Choosing among the T1 and T2′ conditions

Example 1: B₂⁻ at 3.05 Å (quartet), in 6-31G

B₂⁻, with its nuclei 3.05 Å apart along z. We keep 7 electrons in 16 localized ROHF/6-31G orbitals of the quartet, and freeze 4 core electrons. Filled in Hartree–Fock: 1 = s(B1), 2 = s(B2). Half filled: 3 = σ(B1–B2), 4 = πx(B1–B2), 5 = πy(B1–B2). Empty: 6 = πx*(B1–B2), 7 = πy*(B1–B2), 8 = σ*(B1–B2). Outer (empty, and beyond the valence shells): 9–12 = s, px, py, pz on B1; 13–16 = s, px, py, pz on B2.

H is the Hamiltonian in these orbitals, defined by its integrals rounded to doubles, and E₀ is its lowest quartet energy, in this finite basis and not the continuum. Energies are in millihartree, measured from the Hartree–Fock energy, rounded to −48.96208 hartree. Hartree–Fock means the solution that our iterations reach, which need not be the lowest. Bounds are proved, rounding errors included, and other numbers are only computed. The bounds are rounded outwards, and the windows between them come from the printed numbers. A solve can stop short of its optimum, usually by under 0.1 millihartree, so two solves of the same program can differ slightly.

A lower bound L comes from a semidefinite program that writes H − L as a sum of squares, plus terms that vanish at this electron number and spin. The P, Q and G conditions supply the squares O†O in which O is a sum of terms a_p a_q (P), of terms a†_p a†_q (Q), or of terms a†_p a_q and a constant (G). The T2′ condition supplies (C + u)†(C + u) + (C + v)(C + v)†, whose three-body parts cancel. Here C is a sum of cubic terms a†_p a_q a_r, and u and v are sums of single annihilators. The T1 condition supplies C†C + CC† with C a sum of terms a_p a_q a_r. We take the state with S_z = S, and call cubic terms doublet or quartet as they change S_z by ½ or 3/2. The quartet part of T2′ has no u or v, so it is plain T2. The dual program minimizes the energy over one- and two-electron density matrices that give the vanishing terms a zero mean and no allowed square a negative one. No real state need have these relaxed density matrices. A square's mean is a quadratic form in its coefficients, so each condition says that this form's matrix has no negative eigenvalue. To write it, we normal-order the terms with respect to Hartree–Fock, and count distinct products of spin-orbital operators as orthonormal.

An upper bound comes from a trial state, for which we try two or more choices of orbitals and starting point, suggested by a rough solve with the whole T2′ doublet, and keep the most promising. Apart from the bound, we compute the state's second-order perturbation correction, from a random sample of its terms if there are too many to sum.

A selected-CI trial state of about 49,000 determinants in natural orbitals gives E₀ ≤ −160.1, and second-order perturbation theory would lower its energy by less than 0.01. P, Q and G give E₀ ≥ −191.9, so the window between the bounds is 31.8 wide.

P, Q, G and the whole T2′ doublet give E₀ ≥ −166.6, a window of 6.5. All of T1 and the T2 quartet add less than 0.1 to that.

In full, the cubic conditions have 3840 rows (T1 doublet), 1120 rows (T1 quartet), 12032 rows (T2′ doublet) and 3840 rows (T2 quartet), one for each independent cubic term. We now start again without them, and add only some at a time, chosen by where their three orbital indices lie. Each round tries several additions, and keeps the one that gains most per new row. We stop after nine rounds, or sooner if we have fewer than four additions to try, or if what is left to gain is under 3% of the rise from our first bound to the whole T2′ doublet's. The sets of orbitals are these.
set | what it holds | orbitals
occupied | the filled and half-filled orbitals | 1–5
π | the π bonds and antibonds | 4–7
empty | the empty orbitals | 6–16
correlated | the half-filled orbitals and those whose occupation changes most in the trial state | 3–7

Before trying a change, we find the lowest and the fifth-lowest eigenvalue of the enlarged matrix at the present relaxed density matrices, in thousandths. A negative eigenvalue is a violation, and any above −0.05 is shown as 0.

For each cubic condition we consider all its rows, those with a repeated index, and those with at least one, two or three indices in each set. A round's candidates are the ones that would add at least 20 rows and at least 25% to our cubic rows, with only one of each size for each condition. If there are more than nine, we make a quick estimate of the lowest eigenvalue with each, and try the six with the lowest ratio of that to √(new rows), and three others at random.

Round 1. We try 9 of the 42 candidates.
addition | new rows | lowest eigenvalue | fifth
(a) T1 doublet, at least two indices in the correlated set | 870 | −17.8 | −11.6
(b) T1 doublet, at least two indices in the π set | 576 | −17.7 | −11.6
(c) T2′ doublet, all three indices in the correlated set | 350 | −10.8 | −2.8
(d) T2′ doublet, at least two indices in the correlated set | 2770 | −35.0 | −18.0
(e) T2′ doublet, all three indices in the π set | 176 | −10.8 | −2.2
(f) T2′ doublet, at least two indices in the π set | 1856 | −25.2 | −14.7
(g) T2′ doublet, at least one index in the π set | 6992 | −49.9 | −33.0
(h) T2′ doublet, a repeated index | 1952 | −33.3 | −19.1
(i) T2 quartet, all three indices in the correlated set | 100 | 0 | 0
Gains (here and below, from the unrounded bounds), largest first: (g) 13.7, (h) 3.8, (d) 3.6, (f) 2.5, (e) 0.45, (c) 0.45, (a) 0.33, (b) 0.31, (i) 0.00.
We add (e), which gives E₀ ≥ −191.5, a window of 31.4.

Round 2, with 176 rows of T2′ doublet. We try 9 of the 43 candidates.
addition | new rows | lowest eigenvalue | fifth
(a) T1 doublet, at least two indices in the π set | 576 | −15.5 | −11.6
(b) T1 doublet, in full | 3840 | −27.6 | −21.5
(c) T2′ doublet, all three indices in the occupied set | 330 | −15.9 | −6.7
(d) T2′ doublet, at least two indices in the occupied set | 2682 | −51.5 | −43.2
(e) T2′ doublet, at least one index in the occupied set | 8004 | −59.7 | −52.9
(f) T2′ doublet, at least two indices in the π set | 1680 | −23.1 | −15.0
(g) T2′ doublet, at least two indices in the correlated set | 2594 | −33.2 | −19.0
(h) T2′ doublet, a repeated index | 1848 | −28.9 | −19.7
(i) T2 quartet, at least two indices in the correlated set | 870 | −1.6 | −0.5
Gains, largest first: (e) 21.4, (d) 9.8, (b) 4.5, (h) 4.1, (g) 3.1, (f) 2.0, (c) 0.25, (a) 0.20, (i) 0.01.
We add (d), which gives E₀ ≥ −181.7, a window of 21.6.

Round 3, with 2858 rows of T2′ doublet. We try 9 of the 26 candidates.
addition | new rows | lowest eigenvalue | fifth
(a) T1 doublet, all three indices in the empty set | 1210 | 0 | 0
(b) T2′ doublet, at least one index in the occupied set | 5322 | −15.9 | −10.6
(c) T2′ doublet, at least two indices in the π set | 1056 | −7.7 | −3.5
(d) T2′ doublet, in full | 9174 | −17.2 | −12.2
(e) T2′ doublet, at least two indices in the correlated set | 1380 | −8.4 | −6.2
(f) T2′ doublet, at least one index in the correlated set | 5628 | −12.1 | −10.2
(g) T2′ doublet, a repeated index | 1290 | −12.4 | −5.5
(h) T2 quartet, at least one index in the π set | 2256 | −0.5 | −0.4
(i) T2 quartet, at least two indices in the empty set | 2970 | −1.1 | −0.9
Gains, largest first: (d) 15.1, (b) 11.6, (f) 10.6, (g) 4.5, (e) 3.4, (c) 2.3, (i) 0.52, (h) 0.04, (a) 0.00.
We add (g), which gives E₀ ≥ −177.2, a window of 17.1.

Round 4, with 4148 rows of T2′ doublet. We try 9 of the 20 candidates.
addition | new rows | lowest eigenvalue | fifth
(a) T1 quartet, in full | 1120 | −2.0 | 0
(b) T2′ doublet, at least one index in the occupied set | 4914 | −8.2 | −6.0
(c) T2′ doublet, at least one index in the π set | 4428 | −8.9 | −6.0
(d) T2′ doublet, all three indices in the empty set | 2970 | −2.4 | −1.4
(e) T2′ doublet, in full | 7884 | −9.7 | −6.9
(f) T2′ doublet, at least two indices in the correlated set | 1188 | −7.0 | −4.4
(g) T2′ doublet, at least one index in the correlated set | 5076 | −9.0 | −6.8
(h) T2 quartet, at least two indices in the empty set | 2970 | −0.4 | −0.4
(i) T2 quartet, at least one index in the empty set | 3740 | −1.2 | −0.8
Gains, largest first: (e) 10.6, (b) 8.5, (g) 8.5, (c) 7.8, (f) 3.2, (d) 1.3, (i) 0.74, (h) 0.26, (a) 0.00.
We add (f), which gives E₀ ≥ −173.9, a window of 13.8.

Round 5, with 5336 rows of T2′ doublet. We try 9 of the 14 candidates.
addition | new rows | lowest eigenvalue | fifth
(a) T1 doublet, at least one index in the π set | 2256 | 0 | 0
(b) T1 doublet, at least one index in the empty set | 3740 | −1.3 | −0.3
(c) T1 doublet, in full | 3840 | −1.4 | −0.4
(d) T2′ doublet, at least one index in the correlated set | 3888 | −3.6 | −2.6
(e) T2′ doublet, at least one index in the π set | 3240 | −3.2 | −2.1
(f) T2′ doublet, all three indices in the empty set | 2808 | −1.9 | −1.0
(g) T2′ doublet, in full | 6696 | −4.7 | −2.7
(h) T2 quartet, at least two indices in the empty set | 2970 | −0.3 | −0.3
(i) T2 quartet, at least one index in the empty set | 3740 | −0.6 | −0.5
Gains, largest first: (g) 7.4, (d) 5.3, (e) 4.6, (f) 1.7, (i) 0.32, (h) 0.08, (a) 0.00, (b) 0.00, (c) 0.00.
We add (e), which gives E₀ ≥ −169.4, a window of 9.3.

Round 6, with 8576 rows of T2′ doublet. We try 9 of the 11 candidates.
addition | new rows | lowest eigenvalue | fifth
(a) T1 doublet, at least one index in the correlated set | 2630 | 0 | 0
(b) T1 doublet, at least one index in the π set | 2256 | 0 | 0
(c) T1 doublet, at least one index in the empty set | 3740 | −0.8 | −0.2
(d) T1 doublet, in full | 3840 | −0.8 | −0.2
(e) T2′ doublet, in full | 3456 | −1.8 | −1.4
(f) T2 quartet, at least one index in the correlated set | 2630 | 0 | 0
(g) T2 quartet, at least two indices in the empty set | 2970 | −0.1 | −0.1
(h) T2 quartet, at least one index in the empty set | 3740 | −0.3 | −0.2
(i) T2 quartet, in full | 3840 | −0.3 | −0.2
Gains, largest first: (e) 2.8, (h) 0.01, (i) 0.01, (a) 0.00, (b) 0.00, (c) 0.00, (d) 0.00, (f) 0.00, (g) 0.00.
We add (e), which gives E₀ ≥ −166.6, a window of 6.5.

Example 2: BeSe⁺ at 1.92 Å (doublet), in 6-31G

The definitions and methods carry over from above, with every symbol now referring to this example.

BeSe⁺, with its nuclei 1.92 Å apart along z. We keep 7 electrons in 21 localized ROHF/6-31G orbitals of the doublet, and freeze 30 core electrons. Filled in Hartree–Fock: 1 = σ(Be–Se), 2 = πx(Be–Se), 3 = sp(Se). Half filled: 4 = py(Se). Empty: 5 = sp(Be), 6 = py(Be), 7 = σ*(Be–Se), 8 = πx*(Be–Se). Outer (empty, and beyond the valence shells): 9–12 = s, px, py, pz on Be; 13–21 = s, px, py, pz, dxy, dyz, dz², dxz, dx²−y² on Se.

H is the Hamiltonian in these orbitals, defined by its integrals rounded to doubles, and E₀ is its lowest doublet energy, in this finite basis and not the continuum. Energies are in millihartree, measured from the Hartree–Fock energy, rounded to −2413.79677 hartree.

A selected-CI trial state of about 200,000 determinants in natural orbitals gives E₀ ≤ −66.0, and second-order perturbation theory would lower its energy by less than 0.01. P and G alone give E₀ ≥ −87.2, so the window between the bounds is 21.2 wide.

P, Q, G and the whole T2′ doublet give E₀ ≥ −66.9, a window of 0.9. All of T1 and the T2 quartet add less than 0.1 to that.

In full, the cubic conditions have 8820 rows (T1 doublet), 2660 rows (T1 quartet), 27342 rows (T2′ doublet) and 8820 rows (T2 quartet), one for each independent cubic term. The sets of orbitals are these.
set | what it holds | orbitals
occupied | the filled and half-filled orbitals | 1–4
Be | the orbitals that involve Be | 1, 2, 5–12
π | the π bonds and antibonds | 2, 8
correlated | the half-filled orbitals and those whose occupation changes most in the trial state | 1–8, 14

We also try Q in every round until we add it.

Round 1. We try Q and 9 of the 51 candidates.
addition | new rows | lowest eigenvalue | fifth
(a) Q, in full | 861 | −37.5 | 0
(b) T1 doublet, all three indices in the Be set | 900 | −7.3 | −6.5
(c) T1 doublet, at least one index in the π set | 2322 | −29.6 | −5.1
(d) T1 doublet, all three indices in the correlated set | 648 | −32.1 | −24.9
(e) T1 doublet, a repeated index | 840 | −20.9 | −18.9
(f) T1 quartet, at least two indices in the occupied set | 212 | −2.4 | −0.5
(g) T2′ doublet, all three indices in the occupied set | 176 | −11.9 | −0.7
(h) T2′ doublet, at least two indices in the occupied set | 2556 | −50.1 | −24.3
(i) T2′ doublet, all three indices in the correlated set | 2106 | −56.4 | −32.8
(j) T2′ doublet, a repeated index | 3402 | −31.1 | −21.1
Gains (here and below, from the unrounded bounds), largest first: (h) 11.3, (i) 8.8, (a) 5.9, (j) 4.7, (d) 4.5, (c) 4.1, (e) 1.9, (g) 0.40, (b) 0.31, (f) 0.16.
We add (d), which gives E₀ ≥ −82.7, a window of 16.7.

Round 2, with 648 rows of T1 doublet. We try Q and 9 of the 45 candidates.
addition | new rows | lowest eigenvalue | fifth
(a) Q, in full | 861 | −8.7 | 0
(b) T1 quartet, at least two indices in the occupied set | 212 | −0.7 | 0
(c) T2′ doublet, at least two indices in the occupied set | 2556 | −10.5 | −6.5
(d) T2′ doublet, at least one index in the occupied set | 12892 | −22.1 | −9.9
(e) T2′ doublet, at least one index in the π set | 7126 | −9.0 | −5.7
(f) T2′ doublet, all three indices in the correlated set | 2106 | −8.9 | −5.7
(g) T2′ doublet, at least two indices in the correlated set | 10746 | −18.7 | −9.5
(h) T2′ doublet, at least one index in the correlated set | 22302 | −22.2 | −10.9
(i) T2 quartet, at least two indices in the occupied set | 796 | −5.6 | −1.9
(j) T2 quartet, at least one index in the correlated set | 7236 | −7.0 | −4.1
Gains, largest first: (h) 15.8, (d) 15.2, (g) 14.3, (c) 7.3, (j) 4.4, (f) 4.2, (e) 3.7, (a) 1.8, (i) 0.73, (b) 0.01.
We add (c), which gives E₀ ≥ −75.4, a window of 9.4.

Round 3, with 648 rows of T1 doublet and 2556 rows of T2′ doublet. We try Q and 9 of the 32 candidates.
addition | new rows | lowest eigenvalue | fifth
(a) Q, in full | 861 | −4.8 | 0
(b) T1 quartet, at least two indices in the correlated set | 1032 | −1.5 | −0.8
(c) T1 quartet, at least one index in the correlated set | 2220 | −1.6 | −1.0
(d) T2′ doublet, at least one index in the occupied set | 10336 | −10.2 | −3.4
(e) T2′ doublet, all three indices in the Be set | 2608 | −5.2 | −1.7
(f) T2′ doublet, at least two indices in the Be set | 11448 | −8.5 | −3.3
(g) T2′ doublet, all three indices in the correlated set | 1230 | −5.4 | −2.7
(h) T2′ doublet, at least two indices in the correlated set | 8190 | −8.4 | −3.6
(i) T2′ doublet, a repeated index | 2754 | −5.0 | −1.5
(j) T2 quartet, at least one index in the occupied set | 4196 | −1.3 | −0.9
Gains, largest first: (d) 7.9, (h) 7.0, (f) 6.1, (g) 3.3, (i) 3.0, (e) 2.2, (a) 1.2, (j) 0.27, (c) 0.08, (b) 0.07.
We add (g), which gives E₀ ≥ −72.1, a window of 6.1.

Round 4, with 648 rows of T1 doublet and 3786 rows of T2′ doublet. We try Q and 9 of the 28 candidates.
addition | new rows | lowest eigenvalue | fifth
(a) Q, in full | 861 | −2.4 | 0
(b) T1 doublet, at least one index in the Be set | 6980 | −2.4 | −2.3
(c) T1 quartet, in full | 2660 | −1.4 | −1.0
(d) T2′ doublet, at least one index in the occupied set | 9456 | −5.3 | −2.1
(e) T2′ doublet, all three indices in the Be set | 2152 | −1.8 | −0.4
(f) T2′ doublet, at least two indices in the Be set | 10428 | −3.5 | −1.0
(g) T2′ doublet, at least one index in the Be set | 20028 | −4.8 | −2.0
(h) T2′ doublet, at least two indices in the correlated set | 6960 | −3.5 | −1.3
(i) T2′ doublet, at least one index in the correlated set | 18516 | −5.6 | −2.2
(j) T2′ doublet, in full | 23556 | −5.6 | −2.2
Gains, largest first: (j) 5.2, (i) 5.1, (d) 4.8, (g) 4.8, (h) 3.7, (f) 3.1, (e) 0.91, (b) 0.55, (a) 0.49, (c) 0.06.
We add (a), which gives E₀ ≥ −71.6, a window of 5.6.

Round 5, with 648 rows of T1 doublet, 3786 rows of T2′ doublet and 861 rows of Q. We try 9 of the 28 candidates.
addition | new rows | lowest eigenvalue | fifth
(a) T1 doublet, at least two indices in the correlated set | 2808 | −0.7 | 0
(b) T1 quartet, in full | 2660 | −0.6 | −0.1
(c) T2′ doublet, at least one index in the occupied set | 9456 | −4.3 | −1.8
(d) T2′ doublet, at least two indices in the Be set | 10428 | −2.9 | −0.8
(e) T2′ doublet, at least one index in the Be set | 20028 | −4.0 | −1.4
(f) T2′ doublet, at least one index in the π set | 5256 | −1.5 | −0.8
(g) T2′ doublet, at least two indices in the correlated set | 6960 | −3.2 | −1.2
(h) T2′ doublet, at least one index in the correlated set | 18516 | −4.7 | −1.8
(i) T2′ doublet, in full | 23556 | −4.8 | −1.8
Gains, largest first: (h) 4.7, (i) 4.7, (c) 4.3, (e) 4.3, (g) 3.4, (d) 2.8, (f) 1.3, (b) 0.02, (a) 0.00.
We add (g), which gives E₀ ≥ −68.2, a window of 2.2.

Round 6, with 648 rows of T1 doublet, 10746 rows of T2′ doublet and 861 rows of Q. We try 9 of the 16 candidates.
addition | new rows | lowest eigenvalue | fifth
(a) T1 doublet, at least one index in the Be set | 6980 | −0.1 | 0
(b) T1 doublet, in full | 8172 | −0.3 | −0.1
(c) T2′ doublet, at least one index in the occupied set | 5136 | −1.0 | −0.4
(d) T2′ doublet, at least two indices in the Be set | 6012 | −0.6 | −0.1
(e) T2′ doublet, at least one index in the Be set | 13420 | −0.9 | −0.3
(f) T2′ doublet, at least one index in the correlated set | 11556 | −1.1 | −0.5
(g) T2′ doublet, in full | 16596 | −1.1 | −0.5
(h) T2 quartet, at least two indices in the correlated set | 3456 | −0.1 | 0
(i) T2 quartet, at least one index in the correlated set | 7236 | −0.2 | 0
Gains, largest first: (f) 1.3, (g) 1.3, (c) 1.1, (e) 0.97, (d) 0.48, (a) 0.00, (b) 0.00, (h) 0.00, (i) 0.00.
We add (c), which gives E₀ ≥ −67.1, a window of 1.1.

Example 3: BeP⁻ at 2.10 Å (triplet), in 6-31G

The definitions and methods carry over from above, with every symbol now referring to this example.

BeP⁻, with its nuclei 2.10 Å apart along z. We keep 8 electrons in 16 localized ROHF/6-31G orbitals of the triplet, and freeze 12 core electrons. Filled in Hartree–Fock: 1 = σ(Be–P), 2 = πx(Be–P), 3 = sp(P). Half filled: 4 = sp(Be), 5 = πy(Be–P). Empty: 6 = πx*(Be–P), 7 = πy*(Be–P), 8 = σ*(Be–P). Outer (empty, and beyond the valence shells): 9–12 = s, px, py, pz on Be; 13–16 = s, px, py, pz on P.

H is the Hamiltonian in these orbitals, defined by its integrals rounded to doubles, and E₀ is its lowest triplet energy, in this finite basis and not the continuum. Energies are in millihartree, measured from the Hartree–Fock energy, rounded to −355.28175 hartree.

A selected-CI trial state of about 340,000 determinants in natural orbitals gives E₀ ≤ −80.6, and second-order perturbation theory would lower its energy by less than 0.01. P, Q and G give E₀ ≥ −109.7, so the window between the bounds is 29.1 wide.

P, Q, G and the whole T2′ doublet give E₀ ≥ −82.7, a window of 2.1. With all of T1 and the T2 quartet as well, E₀ ≥ −82.6, a window of 2.0.

In full, the cubic conditions have 3840 rows (T1 doublet), 1120 rows (T1 quartet), 12032 rows (T2′ doublet) and 3840 rows (T2 quartet), one for each independent cubic term. The sets of orbitals are these.
set | what it holds | orbitals
occupied | the filled and half-filled orbitals | 1–5
π | the π bonds and antibonds | 2, 5–7
Be | the orbitals that involve Be | 1, 2, 4–12
correlated | the half-filled orbitals and those whose occupation changes most in the trial state | 1–8

Round 1. We try 9 of the 54 candidates.
addition | new rows | lowest eigenvalue | fifth
(a) T1 doublet, at least two indices in the occupied set | 870 | −12.2 | −5.4
(b) T1 doublet, all three indices in the π set | 48 | −5.5 | −2.8
(c) T1 doublet, all three indices in the correlated set | 448 | −11.8 | −7.3
(d) T1 doublet, at least two indices in the correlated set | 1920 | −14.5 | −9.1
(e) T1 quartet, at least two indices in the Be set | 880 | −3.6 | −3.2
(f) T2′ doublet, all three indices in the π set | 176 | −12.5 | −10.6
(g) T2′ doublet, at least two indices in the π set | 1856 | −27.5 | −15.2
(h) T2′ doublet, all three indices in the correlated set | 1472 | −33.4 | −20.8
(i) T2 quartet, all three indices in the correlated set | 448 | −13.3 | −7.2
Gains (here and below, from the unrounded bounds), largest first: (h) 6.9, (g) 3.5, (d) 3.4, (c) 1.1, (i) 0.99, (a) 0.88, (f) 0.61, (e) 0.35, (b) 0.11.
We add (h), which gives E₀ ≥ −102.8, a window of 22.2.

Round 2, with 1472 rows of T2′ doublet. We try 9 of the 42 candidates.
addition | new rows | lowest eigenvalue | fifth
(a) T1 doublet, at least one index in the occupied set | 2630 | −4.7 | −3.2
(b) T1 quartet, in full | 1120 | −2.3 | −1.0
(c) T2′ doublet, at least two indices in the occupied set | 1760 | −8.5 | −6.5
(d) T2′ doublet, at least one index in the occupied set | 6760 | −20.1 | −13.2
(e) T2′ doublet, at least two indices in the correlated set | 4544 | −14.8 | −8.8
(f) T2′ doublet, at least one index in the correlated set | 9088 | −20.4 | −13.6
(g) T2′ doublet, a repeated index | 1488 | −7.8 | −4.3
(h) T2′ doublet, in full | 10560 | −20.5 | −13.7
(i) T2 quartet, all three indices in the correlated set | 448 | −0.2 | 0
Gains, largest first: (h) 20.2, (f) 20.1, (d) 19.5, (e) 16.0, (c) 11.0, (g) 6.0, (a) 0.96, (b) 0.14, (i) 0.00.
We add (c), which gives E₀ ≥ −91.8, a window of 11.2.

Round 3, with 3232 rows of T2′ doublet. We try 9 of the 32 candidates.
addition | new rows | lowest eigenvalue | fifth
(a) T1 quartet, in full | 1120 | −0.7 | 0
(b) T2′ doublet, at least one index in the occupied set | 5000 | −7.7 | −5.6
(c) T2′ doublet, at least one index in the π set | 4560 | −5.6 | −4.1
(d) T2′ doublet, at least two indices in the correlated set | 2784 | −4.4 | −3.1
(e) T2′ doublet, at least one index in the correlated set | 7328 | −8.6 | −6.6
(f) T2′ doublet, a repeated index | 1168 | −3.0 | −2.3
(g) T2′ doublet, in full | 8800 | −8.6 | −6.7
(h) T2 quartet, at least two indices in the occupied set | 870 | −0.9 | 0
(i) T2 quartet, in full | 3840 | −1.9 | −1.4
Gains, largest first: (g) 9.2, (e) 9.1, (b) 8.5, (c) 6.0, (d) 5.0, (f) 2.4, (i) 0.58, (h) 0.08, (a) 0.01.
We add (f), which gives E₀ ≥ −89.4, a window of 8.8.

Round 4, with 4400 rows of T2′ doublet. We try 9 of the 26 candidates.
addition | new rows | lowest eigenvalue | fifth
(a) T1 doublet, at least one index in the correlated set | 3392 | −2.2 | −1.3
(b) T1 doublet, in full | 3840 | −2.3 | −1.4
(c) T2′ doublet, at least one index in the occupied set | 4680 | −5.7 | −3.6
(d) T2′ doublet, at least one index in the π set | 4176 | −4.8 | −2.7
(e) T2′ doublet, at least one index in the Be set | 7452 | −6.1 | −3.8
(f) T2′ doublet, at least two indices in the correlated set | 2592 | −3.8 | −2.3
(g) T2′ doublet, at least one index in the correlated set | 6624 | −6.3 | −4.2
(h) T2′ doublet, in full | 7632 | −6.3 | −4.2
(i) T2 quartet, all three indices in the Be set | 1210 | 0 | 0
Gains, largest first: (g) 6.7, (h) 6.7, (e) 6.5, (c) 6.3, (d) 5.0, (f) 4.7, (b) 0.55, (a) 0.44, (i) 0.00.
We add (f), which gives E₀ ≥ −84.7, a window of 4.1.

Round 5, with 6992 rows of T2′ doublet. We try 9 of the 20 candidates.
addition | new rows | lowest eigenvalue | fifth
(a) T1 doublet, at least one index in the Be set | 3740 | −0.6 | −0.2
(b) T1 doublet, at least one index in the correlated set | 3392 | −1.4 | −0.3
(c) T1 doublet, in full | 3840 | −1.4 | −0.5
(d) T2′ doublet, at least one index in the occupied set | 2520 | −2.2 | −1.3
(e) T2′ doublet, at least one index in the π set | 2016 | −1.7 | −0.6
(f) T2′ doublet, at least one index in the Be set | 4860 | −2.2 | −1.0
(g) T2′ doublet, at least one index in the correlated set | 4032 | −2.3 | −1.4
(h) T2′ doublet, in full | 5040 | −2.4 | −1.4
(i) T2 quartet, at least one index in the Be set | 3740 | −0.2 | 0
Gains, largest first: (g) 2.0, (h) 2.0, (d) 1.8, (f) 1.8, (e) 1.1, (c) 0.19, (b) 0.15, (a) 0.01, (i) 0.00.
We add (d), which gives E₀ ≥ −82.9, a window of 2.3.

Example 4: Br₂ at 5.65 Å (triplet), in cc-pVDZ

The definitions and methods carry over from above, with every symbol now referring to this example.

Br₂, with its nuclei 5.65 Å apart along z. We keep 14 electrons in 26 localized ROHF/cc-pVDZ orbitals of the triplet, and freeze 56 core electrons. Filled in Hartree–Fock: 1 = s(Br1), 2 = px(Br1), 3 = σ(Br1–Br2), 4 = πy(Br1–Br2), 5 = s(Br2), 6 = px(Br2). Half filled: 7 = πy*(Br1–Br2), 8 = σ*(Br1–Br2). Outer (empty, and beyond the valence shells): 9–17 = s, px, py, pz, dxy, dyz, dz², dxz, dx²−y² on Br1; 18–26 = s, px, py, pz, dxy, dyz, dz², dxz, dx²−y² on Br2.

H is the Hamiltonian in these orbitals, defined by its integrals rounded to doubles, and E₀ is its lowest triplet energy, in this finite basis and not the continuum. Energies are in millihartree, measured from the Hartree–Fock energy, rounded to −5144.58608 hartree.

A selected-CI trial state of about 1 million determinants in atom-centred orbitals gives E₀ ≤ −365.8, and second-order perturbation theory would lower its energy by 0.27. P, Q and G give E₀ ≥ −450.7, so the window between the bounds is 84.9 wide.

P, Q, G and the whole T2′ doublet give E₀ ≥ −370.8, a window of 5.0. All of T1 and the T2 quartet add less than 0.1 to that.

In full, the cubic conditions have 16900 rows (T1 doublet), 5200 rows (T1 quartet), 52052 rows (T2′ doublet) and 16900 rows (T2 quartet), one for each independent cubic term. The sets of orbitals are these.
set | what it holds | orbitals
occupied | the filled and half-filled orbitals | 1–8
empty | the empty orbitals | 9–26
Br2 | the orbitals that involve Br2 | 3–8, 18–26

Round 1. We try 9 of the 43 candidates.
addition | new rows | lowest eigenvalue | fifth
(a) T1 doublet, at least two indices in the occupied set | 3760 | −8.2 | −7.2
(b) T1 doublet, at least one index in the Br2 set | 15690 | −8.7 | −7.8
(c) T1 quartet, at least two indices in the occupied set | 1120 | −6.4 | −5.1
(d) T2′ doublet, all three indices in the occupied set | 1472 | −24.3 | −11.0
(e) T2′ doublet, at least two indices in the occupied set | 11696 | −25.5 | −21.7
(f) T2′ doublet, all three indices in the empty set | 17172 | −1.0 | −0.8
(g) T2′ doublet, all three indices in the Br2 set | 9900 | −31.9 | −16.7
(h) T2′ doublet, a repeated index | 5252 | −15.0 | −7.4
(i) T2 quartet, all three indices in the occupied set | 448 | −7.5 | −6.8
Gains (here and below, from the unrounded bounds), largest first: (e) 55.3, (g) 39.1, (h) 7.9, (b) 7.1, (d) 2.3, (a) 1.3, (i) 0.68, (f) 0.01, (c) 0.00.
We add (e), which gives E₀ ≥ −395.3, a window of 29.5.

Round 2, with 11696 rows of T2′ doublet. We try 9 of the 31 candidates.
addition | new rows | lowest eigenvalue | fifth
(a) T1 doublet, at least two indices in the occupied set | 3760 | −4.4 | −4.4
(b) T1 doublet, all three indices in the Br2 set | 3150 | −6.0 | −6.0
(c) T1 doublet, at least two indices in the Br2 set | 10410 | −6.0 | −6.0
(d) T1 quartet, at least one index in the empty set | 5088 | −2.4 | −2.2
(e) T2′ doublet, all three indices in the Br2 set | 6426 | −9.6 | −4.3
(f) T2′ doublet, at least two indices in the Br2 set | 23094 | −9.6 | −4.3
(g) T2′ doublet, a repeated index | 3636 | −4.9 | −2.3
(h) T2 quartet, at least one index in the occupied set | 11392 | −4.2 | −2.5
(i) T2 quartet, all three indices in the Br2 set | 3150 | −1.9 | −1.1
Gains, largest first: (f) 11.5, (e) 11.0, (g) 8.1, (c) 2.2, (b) 2.0, (a) 1.7, (i) 0.41, (h) 0.16, (d) 0.02.
We add (g), which gives E₀ ≥ −387.2, a window of 21.4.

Round 3, with 15332 rows of T2′ doublet. We try 9 of the 24 candidates.
addition | new rows | lowest eigenvalue | fifth
(a) T1 doublet, at least one index in the occupied set | 11392 | −4.2 | −4.2
(b) T1 doublet, at least two indices in the empty set | 13140 | 0 | 0
(c) T1 doublet, at least one index in the empty set | 16452 | −5.7 | −5.6
(d) T1 doublet, at least two indices in the Br2 set | 10410 | −5.7 | −5.6
(e) T1 doublet, at least one index in the Br2 set | 15690 | −5.7 | −5.6
(f) T1 doublet, in full | 16900 | −5.7 | −5.6
(g) T2′ doublet, all three indices in the Br2 set | 5400 | −4.9 | −4.0
(h) T2 quartet, at least one index in the empty set | 16452 | −1.1 | −1.1
(i) T2 quartet, at least one index in the Br2 set | 15690 | −2.0 | −1.5
Gains, largest first: (g) 7.3, (f) 3.0, (c) 2.9, (e) 2.0, (d) 1.9, (a) 1.3, (h) 0.23, (i) 0.12, (b) 0.01.
We add (g), which gives E₀ ≥ −379.9, a window of 14.1.

Round 4, with 20732 rows of T2′ doublet. We try 9 of the 20 candidates.
addition | new rows | lowest eigenvalue | fifth
(a) T1 doublet, at least one index in the occupied set | 11392 | −8.8 | −8.6
(b) T1 doublet, at least two indices in the Br2 set | 10410 | −8.6 | −8.2
(c) T1 quartet, in full | 5200 | −10.2 | −9.3
(d) T2′ doublet, at least one index in the occupied set | 18144 | −5.7 | −4.2
(e) T2′ doublet, all three indices in the empty set | 13176 | −4.7 | −1.4
(f) T2 quartet, at least one index in the occupied set | 11392 | −9.5 | −8.2
(g) T2 quartet, at least two indices in the empty set | 13140 | −1.1 | −1.0
(h) T2 quartet, at least two indices in the Br2 set | 10410 | −8.3 | −7.0
(i) T2 quartet, at least one index in the Br2 set | 15690 | −9.5 | −8.2
Gains, largest first: (d) 8.7, (e) 1.0, (b) 0.42, (a) 0.41, (f) 0.14, (g) 0.12, (c) 0.01, (i) 0.01, (h) 0.00.
We add (d), which gives E₀ ≥ −371.2, a window of 5.4.